Delsarte–Yudin bounds for 19 pure states on ℂP² with the flat-topped repulsion exp(−(r/0.8)³)

N = 19 pure states of a system with 3 levels act as classical particles. Unit vectors x and y have the distance r = √(1 − |⟨x,y⟩|²). The energy E sums exp(−(r/0.8)³) over all 171 pairs, and E₀ is its minimum. Particles may coincide.

Bounds, including those on the energy's second difference in N, are rounded outwards (lower ones down, upper ones up). Gaps and the slack on the trial come from the printed bounds, and shares of the slack are rounded so that they add up.

Write exp(−(r/0.8)³) as f(t), with t = |⟨x,y⟩|². The zonal polynomials of ℂP² are P₁ = (3t − 1)/2, P₂ = (10t² − 8t + 1)/3, P₃ = (35t³ − 45t² + 15t − 1)/4, P₄ = (126t⁴ − 224t³ + 126t² − 24t + 1)/5, P₅ = (462t⁵ − 1050t⁴ + 840t³ − 280t² + 35t − 1)/6, … By the addition theorem, each structure factor S_k = 1 + (2/19) Σ_pairs P_k(t) is a sum of squares. For h = Σ c_k P_k,
E = 180.5 c₀ − 9.5 h(1) + Σ_pairs (f − h) + 9.5 Σ_(k≥1) c_k S_k,
so E₀ ≥ 180.5 c₀ − 9.5 h(1) if h ≤ f and c₁, c₂, … ≥ 0. Numerically f = 0.378 + 0.584 P₁ + 0.146 P₂ − 0.0539 P₃ − 0.0368 P₄ − 0.00990 P₅ − 0.00265 P₆ + … The negative P₃ term rules out h = f.

Linear programs find h, and interval arithmetic proves h ≤ f. The dual optimum (uncertified) gives a particle w partners at each contact point t, and its first negative S_k shows the least degree worth trying next.
degree | t (w) with w ≥ 0.01 | f(t) | lower bound | next S_k ≤ −0.002 (k ≤ 20) | seconds
1 | 0.296 (18) | 0.315 | 53.98 | S₂ = −2.0 | 0.03
2 | 0.25 (16.9), 1 (1.1) | 0.281, 1 | 55.676 | – | 0.03

The best of 300 descents puts the particles on 9 sites, to within r = 0.02: 1 site holding 3 and 8 sites holding 2. Pairs of sites lie at t = 0.224 (×8), 0.233 (×3), 0.251 (×18), 0.287 (×6), 0.305 (×1). Its S_k start 0.0074, 0.11, 4.2, 1.7, 1.4, 3.0. Its verified energy gives 55.676 ≤ E₀ ≤ 55.846. Random positions average 64.588, so the correlation energy (the amount that the upper bound saves) is 8.742. Relative to the correlation energy, the gap is 21% at degree 1 and 1.9% at 2.

A short certificate is exactly
h = 0.36108 + 0.541 P₁ + 0.0979 P₂,
with h ≤ f proved on 18 subintervals. It has h(1) = 0.99998 against f(1) = 1, so E₀ ≥ 55.675. Its slack on the trial is 0.171. From unrounded values, the S_k supply 82.7% of that, including S₁ (22.2%) and S₂ (60.5%). The table shares out the rest, assigning the trial's pairs to the nearest local minimum of f − h.
t | P₁, P₂ | f | h | pairs | share of slack
0.25 | −0.125, −0.125 | 0.28123 | 0.28122 | 160 | 17.2%
1 | 1, 1 | 1.00000 | 0.99998 | 11 | 0.1%

The same h gives E₀ ≥ 0.18054N² − 0.49999N for every N.
N | lower | trial's sites × occupancy | upper
17 | 43.676 | 8×2 + 1×1 | 43.821
18 | 49.49514 | 9×2 | 49.49674
19 | 55.675 | 1×3 + 8×2 | 55.846
20 | 62.216 | 2×3 + 7×2 | 62.505
21 | 69.118 | 3×3 + 6×2 | 69.475
With the best bounds for 19, this puts E₀(20) − 2E₀(19) + E₀(18) between 0.01 and 0.65.

Must particles come close? If all pairs have r ≥ r₀, h ≤ f is only needed there, and degree 20 gives E ≥ 55.706 for r₀ = 0.05, E ≥ 55.785 for r₀ = 0.1 and E ≥ 56.055 for r₀ = 0.2. The last exceeds the upper bound, so every ground state has a pair with r < 0.2.